The vertical singlet–triplet gap of perylene, by partitioning

Perylene, C₂₀H₁₂, has the SMILES c1cc2cccc3c4cccc5cccc(c(c1)c23)c54, whose order numbers its heavy atoms. It is held planar, with these (y, z) in Å and their images under y → −y and z → −z: C1 (−2.42, −2.89), C2 (−1.23, −3.58), C3 (0, −2.88), C6 (2.43, −1.48), C7 (1.25, −0.74), C19 (0, −1.44). Hydrogens lie on the outer bisectors, with C–H = 1.09 Å. Ĥ is the Coulomb Hamiltonian of 4 of its 20 valence π electrons (128 electrons in all are frozen) in 12 orbitals: π₉² π₁₀² of Hartree–Fock (RHF) in 6-31G, and the 10 virtual π combinations closest to the STO-3G space. Its rounded integrals define a finite-basis problem, not the continuum one. Energies are in mEh, with totals counted from E(RHF) = −764.135 Eh. The Fock levels are π₉ −319, π₁₀ −238, π₁₁ 110, π₁₂ 206 (12% each on C19 and C20), π₁₃ 212, π₁₄ 221, π₁₅ 226 (9% each on C19 and C20), π₁₆ 338, π₁₇ 354, π₁₈ 407, π₁₉ 475 (12% each on C12 and C3) and π₂₀ 544 (10% each on C19 and C20). Percentages are uncertified weights of orbitals on atoms and, below, of vectors in excitations i → a of the RHF determinant (only the largest are listed). The active orbitals are then relaxed to minimize the mean energy of the two states below (CASSCF), and keep their names.

Bound G = E(triplet) − E(singlet) between the lowest states of each spin in these orbitals (labels in D₂h), from growing sets of perturbatively selected configurations. Bounds are rounded outwards. Widths are taken from the printed bounds; other table entries, intermediate steps and diagnostics use unrounded values.

As an exception, the bounds on G come from the printed bounds on the two energies. The Ritz bound U is rounded up.

Each set starts from the heaviest configuration in its spin's lowest state, as found by an untimed diagonalization. The kept configurations give a Ritz bound U, with residual r. Replacing Ĥ's block among the others by anything smaller gives a lower bound, as a small Schur complement. Two choices are a flat floor q, and a scaled diagonal U + κ(D − U), with D each configuration's mean energy. The best q and κ are found from that whole block, and proved by Cholesky factorizations. For small r, the scaled bound is usually about U − e₂/κ, where e₂ = Σr²/(D − U) is the second-order correction.

The singlet (456 ¹Ag states) starts from RHF's occupations. Its largest second-order terms are 3.69 (π₉ π₁₀ → π₁₃ π₁₄), 3.13 (π₁₀² → π₁₁²) and 2.83 (π₉ π₁₀ → π₁₁ π₁₂). With a residual norm of 116.35 and q = 204, the flat bound is 102.03 − √(101.97² + 116.35²) ≈ −52.7.
kept | ms | U | ‖r‖ | q | flat bound | e₂ | κ | scaled bound | state that limits κ
1 | 41 | 0.1 | 116 | 204 | −52.7 | 23.3 | 0.63 | −33.5 | 39% π₁₀² → π₁₁²
4 | 39 | −6.4 | 95.4 | 235 | −40.4 | 13.8 | 0.69 | −26.0 | 12% π₁₀² → π₁₂²
14 | 38 | −13.7 | 62.7 | 237 | −29.1 | 4.71 | 0.73 | −20.3 | 9.3% π₉ π₁₀² → π₁₁² π₁₃
43 | 40 | −17.3 | 28.6 | 242 | −20.8 | 0.838 | 0.74 | −18.5 | 10% π₉ π₁₀² → π₁₂ π₁₃ π₁₅
98 | 47 | −17.88 | 14.1 | 568 | −18.25 | 0.172 | 0.78 | −18.12 | 11% π₉² π₁₀² → π₁₁ π₁₃ π₁₅ π₁₈
206 | 77 | −18.032 | 4.95 | 613 | −18.074 | 0.0166 | 0.81 | −18.055 | 19% π₉² π₁₀² → π₁₁ π₁₂ π₁₅ π₁₇
With 98 kept, the scaled bound is 0.071 under the uncertified −18.049, and the flat one 0.20.

The triplet (540 ³B₁u states) starts from π₁₀ → π₁₁. Its largest second-order terms are 3.25 (π₁₀² → π₁₁ π₁₄), 1.86 (π₉ π₁₀² → π₁₁ π₁₃ π₁₄) and 1.68 (π₉ π₁₀ → π₁₄ π₁₅). With a residual norm of 106.17 and q = 244, the flat bound is 175.78 − √(68.22² + 106.17²) ≈ 49.5.
kept | ms | U | ‖r‖ | q | flat bound | e₂ | κ | scaled bound | state that limits κ
1 | 58 | 107.6 | 106 | 244 | 49.5 | 22.1 | 0.62 | 75.7 | 39% π₉ → π₁₂
5 | 58 | 102.9 | 96.8 | 244 | 53.3 | 16.0 | 0.63 | 79.0 | 40% π₉ → π₁₂
16 | 56 | 97.9 | 80.5 | 254 | 63.4 | 9.86 | 0.71 | 84.3 | 46% π₉ → π₁₂
49 | 60 | 90.6 | 38.7 | 393 | 85.4 | 1.59 | 0.75 | 88.3 | 12% π₉ π₁₀² → π₁₂² π₁₅
113 | 110 | 89.24 | 16.6 | 395 | 88.26 | 0.279 | 0.77 | 88.85 | 19% π₉² π₁₀ → π₁₁ π₁₂ π₁₅
243 | 120 | 88.995 | 6.38 | 499 | 88.890 | 0.0331 | 0.82 | 88.952 | 7.0% π₉² → π₁₂ π₁₃
With 113 kept, the scaled bound is 0.11 under the uncertified 88.963, and the flat one 0.70. Ignoring the signs outside the kept 113, as Gershgorin's discs do, would cut κ from 0.77 to 0.02.

Factorizations show that no other symmetry of either spin in this space falls below its bound. Row by row, with the better lower bound, G lies in [75.6, 141.1], [85.4, 128.9], [98.0, 118.2], [105.6, 109.1], [106.73, 107.36] and [106.984, 107.050]. The last is [2.9111, 2.9130] eV, with a width of 0.062% of the uncertified |G| = 107.0 mEh. In this space the singlet is lower, as row 1 is the first to show.